Moment hierarchy for the spin-1 Heisenberg model on the bilayer triangular lattice, J = (1, 0.6)

Spins 1 sit on the infinite bilayer triangular lattice. Its 2D cell has two sites (A1, A2), and A1(1,0) is A1 shifted by (1,0) cells. Each cell's seven bonds form two symmetry classes:
class 1, J₁ = 1: A1–A1(1,0), A1–A1(0,1), A1–A1(1,−1), A2–A2(1,0), A2–A2(0,1), A2–A2(1,−1) (in a layer, making separate nets)
class 2, J₂ = 0.6: A1–A2 (rungs, making dimers)
H = Σ J Sᵢ·Sⱼ counts each bond once, with ħ = 1. Bound the ground-state energy per site, e.

Bounds and proved ranges are rounded outwards (lower ends down, upper ends up), and a tiny safety margin can shift even round values. Gaps and percentages come from the printed numbers.

Let c₁, c₂ be the means of ⟨S·S⟩ over each class. Then e = 3c₁ + 0.3 c₂. Squares give a first bound. Their four-spin terms cancel by S×S = iS, and an unbonded pair is given its extreme S·S.
Let S be A1's spin, and L₁ the sum over A1(1,0), A1(−1,0), A1(0,1), A1(0,−1), A1(1,−1), A1(−1,1) and L₂ the spin of A2. For U = −5.7 S − L₁ − 0.7 L₂ + iS×(L₁ + 0.6 L₂) and V = 5.7 + S·(L₁ + 0.6 L₂),
  0 ≤ U†·U + V² = 97.47 + 31.2 S·L₁ + 20.46 S·L₂ + 3L₁² + 3.8 L₁·L₂ + 1.21 L₂².
On average S·L₁ = 6c₁, S·L₂ = c₂, L₁² ≤ 30 + 12c₁, L₁·L₂ ≤ 6 and L₂² = 2, so 223.2 c₁ + 20.46 c₂ ≥ −212.69.
Multiplying by 0.01344 gives e ≥ −2.85856 + R, with the remainder R = 0.0002 c₁ + 0.02502 c₂ (rounded away from zero). Since c₁ ≥ −2 and c₂ ≥ −2, R ≥ −0.05044. So e ≥ −2.9090.

Any state bounds e from above. These repeat a unit along the given cell vectors, perhaps with commuting or disjoint gates on top, so that interval arithmetic can evaluate them on the infinite lattice.
optimized unit | repeated by | e ≤
six unentangled spins | (1,1) (1,−2) | −1.8 + 10⁻⁶
six spins with 21 commuting gates exp(−iθSᶻSᶻ), one a bond, in local axes | (1,1) (1,−2) | −2.0393
two 9-site clusters | (3,0) (0,3) | −1.9474
two 9-site clusters joined by five 3-site and one 2-site gate | (3,0) (0,3) | −2.0194

The matrix ⟨P†Q⟩ over any list of operators is positive semidefinite in every state. A ground state averaged over symmetries keeps its energy, so entries can be equated under translations and 24 point operations, and many vanish or coincide by spin symmetries and time reversal. Optimizing over the remaining entries, or moments, is a semidefinite program, whose dual certificate is verified in interval arithmetic. The list is centred on A1, with 1 included, and reach is the sum of an operator's sites' distances from the centre, in bonds. For example, with A1, A1(1,0), A2 as sites 0 to 2, the matrix's real part, summed over components, includes
P \ Q | S₀ | S₁ | S₂ | iS₀×S₁ | iS₀×S₂
S₀ | 2 | c₁ | c₂ | −c₁ | −c₂
S₁ | c₁ | 2 | ⟨S₁·S₂⟩ | c₁ | 0
S₂ | c₂ | ⟨S₁·S₂⟩ | 2 | 0 | c₂
iS₀×S₁ | −c₁ | c₁ | 0 | 4 − c₁ − ⟨(S₀·S₁)²⟩ | 2⟨S₁·S₂⟩ − Re⟨(S₀·S₁)(S₀·S₂)⟩
iS₀×S₂ | −c₂ | 0 | c₂ | 2⟨S₁·S₂⟩ − Re⟨(S₀·S₁)(S₀·S₂)⟩ | 4 − c₂ − ⟨(S₀·S₂)²⟩

rung | operators added (how many) | moments | e ≥ | relative gap to −2.0393 | uncertified c₁, c₂ | seconds
1 | Sᵢ to reach 1 (8) | 5 | −3.6001 | 77% | −1.00, −2.00 | <0.1
2 | Sᵢ to reach 3 (56) | 27 | −3.6001 | 77% | −1.00, −2.00 | <0.1
3 | Sᵢ·Sⱼ on bonds to reach 6 (151) | 162 | −3.6001 | 77% | −1.00, −2.00 | 0.2
4 | Sᵢ×Sⱼ on bonds to reach 5 (121) | 364 | −2.2826 | 12% | −0.65, −1.11 | 0.9
5 | rank-2 SᵢSⱼ on bonds to reach 6 (151) | 413 | −2.2826 | 12% | −0.65, −1.11 | 1
6 | products of spins two steps apart to reach 2 (99) | 957 | −2.2140 | 8.6% | −0.63, −1.10 | 3
7 | three-spin products to reach 2 (84) | 1089 | −2.1981 | 7.8% | −0.62, −1.10 | 4
8 | Sᵢ·Sⱼ on bonds to reach 9 (403); Sᵢ×Sⱼ on bonds to reach 7 (241); rank-2 SᵢSⱼ on bonds to reach 10 (457); three-spin products to reach 3 (228) | 3414 | −2.1754 | 6.7% | −0.62, −1.09 | 72
Rank 2 is the symmetric traceless part of the tensor product, and pairs two steps apart get all three products. Three-spin products live on connected triples, as Sᵢ(Sⱼ·Sₖ) and Sᵢ·(Sⱼ×Sₖ).

Starting from rung 7's −2.1981, each group of operators is either dropped or extended by one shell, and the extensions' gains were used to choose rung 8:
operators | e ≥ if dropped | next reach (how many) | moments | e ≥ if extended
Sᵢ | −2.2867 | 4 (98) | 1300 | −2.1943
Sᵢ·Sⱼ on bonds | −2.2280 | 7 (241) | 1252 | −2.1973
Sᵢ×Sⱼ on bonds | −2.2913 | 6 (151) | 1089 | −2.1965
rank-2 SᵢSⱼ on bonds | −2.1981 | 7 (241) | 1575 | −2.1981
products of spins two steps apart | −2.2254 | 3 (207) | 1384 | −2.1925
three-spin products | −2.2140 | 3 (228) | 1817 | −2.1846
Dropping Sᵢ×Sⱼ on bonds costs most, 0.0932 or 59% of that rung's gap. Of the extensions that were run, that of three-spin products gains most, 0.0135 or 8.5% of that rung's gap.

Rung 8 raises the −2.9090 worked out above to −2.1754, with a separate certificate that isn't printed. So −2.1754 ≤ e ≤ −2.0393, which is 0.2393 to 0.3754 below the unentangled state's −1.8. Minimizing and maximizing a mean under rung 7 and e ≤ −2.0393 bounds it too.
symmetry-averaged mean | rung 8, uncertified | best trial state | proved range
c₁ | −0.616 | −0.576 | −0.644 to −0.525
c₂ | −1.088 | −1.042 | −1.546 to −0.363
S·S on A1–A2(1,0) (2 steps) | 0.455 | not run | 0.147 to 0.533
S·S on A1–A1(1,1) (2 steps) | 0.839 | not run | 0.278 to 0.997
S·S on A1–A2(1,1) (3 steps) | −0.835 | not run | −1.130 to −0.067
S·S on A1–A2(2,0) (3 steps) | 0.376 | not run | −0.366 to 0.743
S·S on A1–A2(2,1) (4 steps) | 0.417 | not run | not run

At other values of the spin S, rung 7 and a state with commuting gates, its repeating unit and angles chosen afresh for each row, give these bounds, beside the rung's uncertified means, all divided by S²:
S | e/S² ≥ | e/S² ≤ | relative gap | c₁ | c₂ | S·S on A1–A2(1,0)
1/2 | −2.6428 | −2.2796 | 16% | −0.76 | −1.20 | 0.43
3/2 | −2.0551 | −1.9592 | 4.9% | −0.58 | −1.07 | 0.48
2 | −1.9865 | −1.9193 | 3.5% | −0.56 | −1.05 | 0.48
5/2 | −1.9466 | −1.8953 | 2.7% | −0.54 | −1.04 | 0.48
3 | −1.9206 | −1.8794 | 2.2% | −0.54 | −1.03 | 0.49